Pair creation of bosons on a tetrahedron

The a are boson annihilation operators. Enclose the lowest eigenvalue E₀ of
  (a) H = 14a₁†a₁ + 26a₂†a₂ + 14a₃†a₃ + 14a₄†a₄ + (4a₁a₂ + 3a₁a₃ + 3a₁a₄ + 4a₂a₃ + 4a₂a₄ + 3a₃a₄ + h.c.)
  (b) H = 6a₁†a₁ + 6a₂†a₂ + 6a₃†a₃ + 6a₄†a₄ + (a₁a₂ + a₁a₃ + a₁a₄ + a₂a₃ + a₂a₄ + a₃a₄ + h.c.)
  (c) H = 5a₁†a₁ + 5a₂†a₂ + 5a₃†a₃ + 5a₄†a₄ + (a₁a₂ + a₁a₃ + a₁a₄ + a₂a₃ + a₂a₄ + a₃a₄ + h.c.)

Bounds are rounded outwards (lower ones down, upper ones up). Percentages come from the rounded numbers as printed.

(a) Write |A|² for A†A, and share each pair term between the squares of its two sites:
  |8a₁ + a₂† + a₃† + a₄†|² = 3 + 64a₁†a₁ + a₂†a₂ + a₃†a₃ + a₄†a₄ + (8a₁a₂ + 8a₁a₃ + 8a₁a₄ + a₃†a₂ + a₄†a₂ + a₄†a₃ + h.c.)
  |5a₁† + 48a₂ + 5a₃† + 5a₄†|² = 75 + 25a₁†a₁ + 2304a₂†a₂ + 25a₃†a₃ + 25a₄†a₄ + (240a₁a₂ + 25a₃†a₁ + 25a₄†a₁ + 240a₂a₃ + 240a₂a₄ + 25a₄†a₃ + h.c.)
  |a₁† + a₂† + 8a₃ + a₄†|² = 3 + a₁†a₁ + a₂†a₂ + 64a₃†a₃ + a₄†a₄ + (a₂†a₁ + 8a₁a₃ + a₄†a₁ + 8a₂a₃ + a₄†a₂ + 8a₃a₄ + h.c.)
  |a₁† + a₂† + a₃† + 8a₄|² = 3 + a₁†a₁ + a₂†a₂ + a₃†a₃ + 64a₄†a₄ + (a₂†a₁ + a₃†a₁ + 8a₁a₄ + a₃†a₂ + 8a₂a₄ + 8a₃a₄ + h.c.)
Subtracting these from H with weights 3/16, 1/96, 3/16, 3/16 leaves R, where
  96R = −237 + 131a₁†a₁ + 138a₂†a₂ + 131a₃†a₃ + 131a₄†a₄ − (36a₂†a₁ + 43a₃†a₁ + 43a₄†a₁ + 36a₃†a₂ + 36a₄†a₂ + 43a₄†a₃ + h.c.).
Its quadratic part is diagonally dominant, hence nonnegative, so E₀ ≥ −79/32 ≥ −2.4688.

For an upper bound, take (10 − a₁†a₂† − a₁†a₃† − a₁†a₄† − a₂†a₃† − a₂†a₄† − a₃†a₄†)|0⟩. With amplitudes v₀ and vᵢⱼ, pair couplings g and frequencies ω, the energy is 2v₀Σ gᵢⱼvᵢⱼ + Σ (ωᵢ + ωⱼ)vᵢⱼ² over the squared norm. So ⟨H⟩ = [20·(−21) + 40 + 28 + 28 + 40 + 40 + 28]/106 = −108/53 ≤ −2.0377.

Hence −2.4688 ≤ E₀ ≤ −2.0377, a gap of 21% of the trial energy's depth below the vacuum (at 0). Numerically (uncertified) E₀ ≈ −2.3696, so the upper bound has 77% of the slack.

(b) Take
  |10a₁ + a₂† + a₃† + a₄†|² = 3 + 100a₁†a₁ + a₂†a₂ + a₃†a₃ + a₄†a₄ + (10a₁a₂ + 10a₁a₃ + 10a₁a₄ + a₃†a₂ + a₄†a₂ + a₄†a₃ + h.c.)
  |a₁† + 10a₂ + a₃† + a₄†|² = 3 + a₁†a₁ + 100a₂†a₂ + a₃†a₃ + a₄†a₄ + (10a₁a₂ + a₃†a₁ + a₄†a₁ + 10a₂a₃ + 10a₂a₄ + a₄†a₃ + h.c.)
  |a₁† + a₂† + 10a₃ + a₄†|² = 3 + a₁†a₁ + a₂†a₂ + 100a₃†a₃ + a₄†a₄ + (a₂†a₁ + 10a₁a₃ + a₄†a₁ + 10a₂a₃ + a₄†a₂ + 10a₃a₄ + h.c.)
  |a₁† + a₂† + a₃† + 10a₄|² = 3 + a₁†a₁ + a₂†a₂ + a₃†a₃ + 100a₄†a₄ + (a₂†a₁ + a₃†a₁ + 10a₁a₄ + a₃†a₂ + 10a₂a₄ + 10a₃a₄ + h.c.)
Subtracting these from H with weights 1/20, 1/20, 1/20, 1/20 leaves R, where
  20R = −12 + 17a₁†a₁ + 17a₂†a₂ + 17a₃†a₃ + 17a₄†a₄ − (2a₂†a₁ + 2a₃†a₁ + 2a₄†a₁ + 2a₃†a₂ + 2a₄†a₂ + 2a₄†a₃ + h.c.).
Its quadratic part is diagonally dominant, hence nonnegative, so E₀ ≥ −3/5 = −0.6.

For an upper bound, take (12 − a₁†a₂† − a₁†a₃† − a₁†a₄† − a₂†a₃† − a₂†a₄† − a₃†a₄†)|0⟩. So ⟨H⟩ = [24·(−6) + 12 + 12 + 12 + 12 + 12 + 12]/150 = −0.48.

Hence −0.6 ≤ E₀ ≤ −0.48, a gap of 25% of the trial energy's depth below the vacuum (at 0). Numerically E₀ ≈ −0.5278, so the lower bound has 60% of the slack.

(c) Take
  |8a₁ + a₂† + a₃† + a₄†|² = 3 + 64a₁†a₁ + a₂†a₂ + a₃†a₃ + a₄†a₄ + (8a₁a₂ + 8a₁a₃ + 8a₁a₄ + a₃†a₂ + a₄†a₂ + a₄†a₃ + h.c.)
  |a₁† + 8a₂ + a₃† + a₄†|² = 3 + a₁†a₁ + 64a₂†a₂ + a₃†a₃ + a₄†a₄ + (8a₁a₂ + a₃†a₁ + a₄†a₁ + 8a₂a₃ + 8a₂a₄ + a₄†a₃ + h.c.)
  |a₁† + a₂† + 8a₃ + a₄†|² = 3 + a₁†a₁ + a₂†a₂ + 64a₃†a₃ + a₄†a₄ + (a₂†a₁ + 8a₁a₃ + a₄†a₁ + 8a₂a₃ + a₄†a₂ + 8a₃a₄ + h.c.)
  |a₁† + a₂† + a₃† + 8a₄|² = 3 + a₁†a₁ + a₂†a₂ + a₃†a₃ + 64a₄†a₄ + (a₂†a₁ + a₃†a₁ + 8a₁a₄ + a₃†a₂ + 8a₂a₄ + 8a₃a₄ + h.c.)
Subtracting these from H with weights 1/16, 1/16, 1/16, 1/16 leaves R, where
  16R = −12 + 13a₁†a₁ + 13a₂†a₂ + 13a₃†a₃ + 13a₄†a₄ − (2a₂†a₁ + 2a₃†a₁ + 2a₄†a₁ + 2a₃†a₂ + 2a₄†a₂ + 2a₄†a₃ + h.c.).
Its quadratic part is diagonally dominant, hence nonnegative, so E₀ ≥ −3/4 = −0.75.

For an upper bound, take (10 − a₁†a₂† − a₁†a₃† − a₁†a₄† − a₂†a₃† − a₂†a₄† − a₃†a₄†)|0⟩. So ⟨H⟩ = [20·(−6) + 10 + 10 + 10 + 10 + 10 + 10]/106 = −30/53 ≤ −0.5660.

Hence −0.75 ≤ E₀ ≤ −0.5660, a gap of 33% of the trial energy's depth below the vacuum (at 0). Numerically E₀ ≈ −0.6515, so the lower bound has 54% of the slack.